Temple and Schur bounds for Mn₃ as a triangle

Sites 1, 3 are Mn³⁺ (s = 2); site 2 is Mn⁴⁺ (s = 3/2). H = Σ J Sᵢ·Sⱼ over 3 bonds (model values, cm⁻¹):
J = 50 on 1–2
J = 45 on 2–3
J = 3 on 1–3
Bound E(S), the lowest energy of total spin S, and find the ground state's spin.

Bounds are rounded outwards (lower ones down, upper ones up), and the squared elements w and the terms of Schur's sum are rounded up. Errors and differences come from the printed numbers.

With S(…) summing spins, H is H₀ = 3 S₁·S₃ + 45 S(1,3)·S₂ plus V = 5 S₁·S₂. If S(1,3) has spin a, H₀ has Kambe's levels ε = −21 a(a+1) + 22.5 S(S+1) − 102.375. Also 5 S₁·S₂ ≥ −5×(3/2)×(2 + 1) = −22.5.

By Weyl, a sector's nth level is at least its nth ε − 22.5; ρ is this bound for n = 2. Its first Kambe state has ⟨H⟩ = η ≥ E, where each bond of V adds J × projection factors × the dot product of the groups it joins. V's squared elements w to other states follow from 6j symbols, and only nonzero ones are listed. Temple gives E ≥ η − Σw/(ρ − η) if η < ρ. The Schur complement gives E ≥ L if L < ρ and Σ w/(ε − 22.5 − L) ≤ η − L.

S = 5/2, 4 multiplets: a = 4 at ε = −325.5, 3 at −157.5, 2 at −31.5, 1 at 52.5.
  η = −325.5 + 5×(1/2)×(−15/2) = −344.25, and ρ = −180.
  To a = 3 at −157.5: w = 5²×135/112 < 30.134
  Temple: E ≥ −344.25 − 30.134/164.25 ≥ −344.434.
  Schur: L = −344.434 works, as 30.134/164.434 ≤ 0.18326 ≤ 0.184.

S = 3/2, 4 multiplets: a = 3 at ε = −270, 2 at −144, 1 at −60, 0 at −18.
  η = −270 + 5×(1/2)×(−6) = −285, and ρ = −166.5.
  To a = 2 at −144: w = 5²×9/5 = 45
  Temple: E ≥ −285 − 45/118.5 ≥ −285.380.
  Schur: L = −285.379 works, as 45/118.879 ≤ 0.3786 ≤ 0.379.

Diagonalization certifies −344.419411 ≤ E(5/2) ≤ −344.419410. Errors from that upper end, relative to η − E ≈ −344.25 + 344.41941 = 0.16941, with Schur and Ritz keeping the lowest Kambe states exactly:
  Weyl: ≥ −348 (2114%)
  Temple: ≥ −344.434 (8.6%)
  1 state: ≥ −344.434 (8.6%), ≤ −344.25 (100%)
  2 states: ≥ −344.419431 (0.012%), ≤ −344.41913 (0.17%)
Second-order perturbation theory, −344.25 − 30.134/168 ≈ −344.4294, is too low by 5.9% of η − E.

For other spins Weyl gives E(1/2) ≥ −234 from a = 2, E(7/2) ≥ −190.5 from a = 4, E(9/2) ≥ 12 from a = 4, and no less for the rest. So S = 5/2 is lowest, by between −285.379 + 344.41941 = 59.04041 and −285 + 344.419411 = 59.419411 cm⁻¹.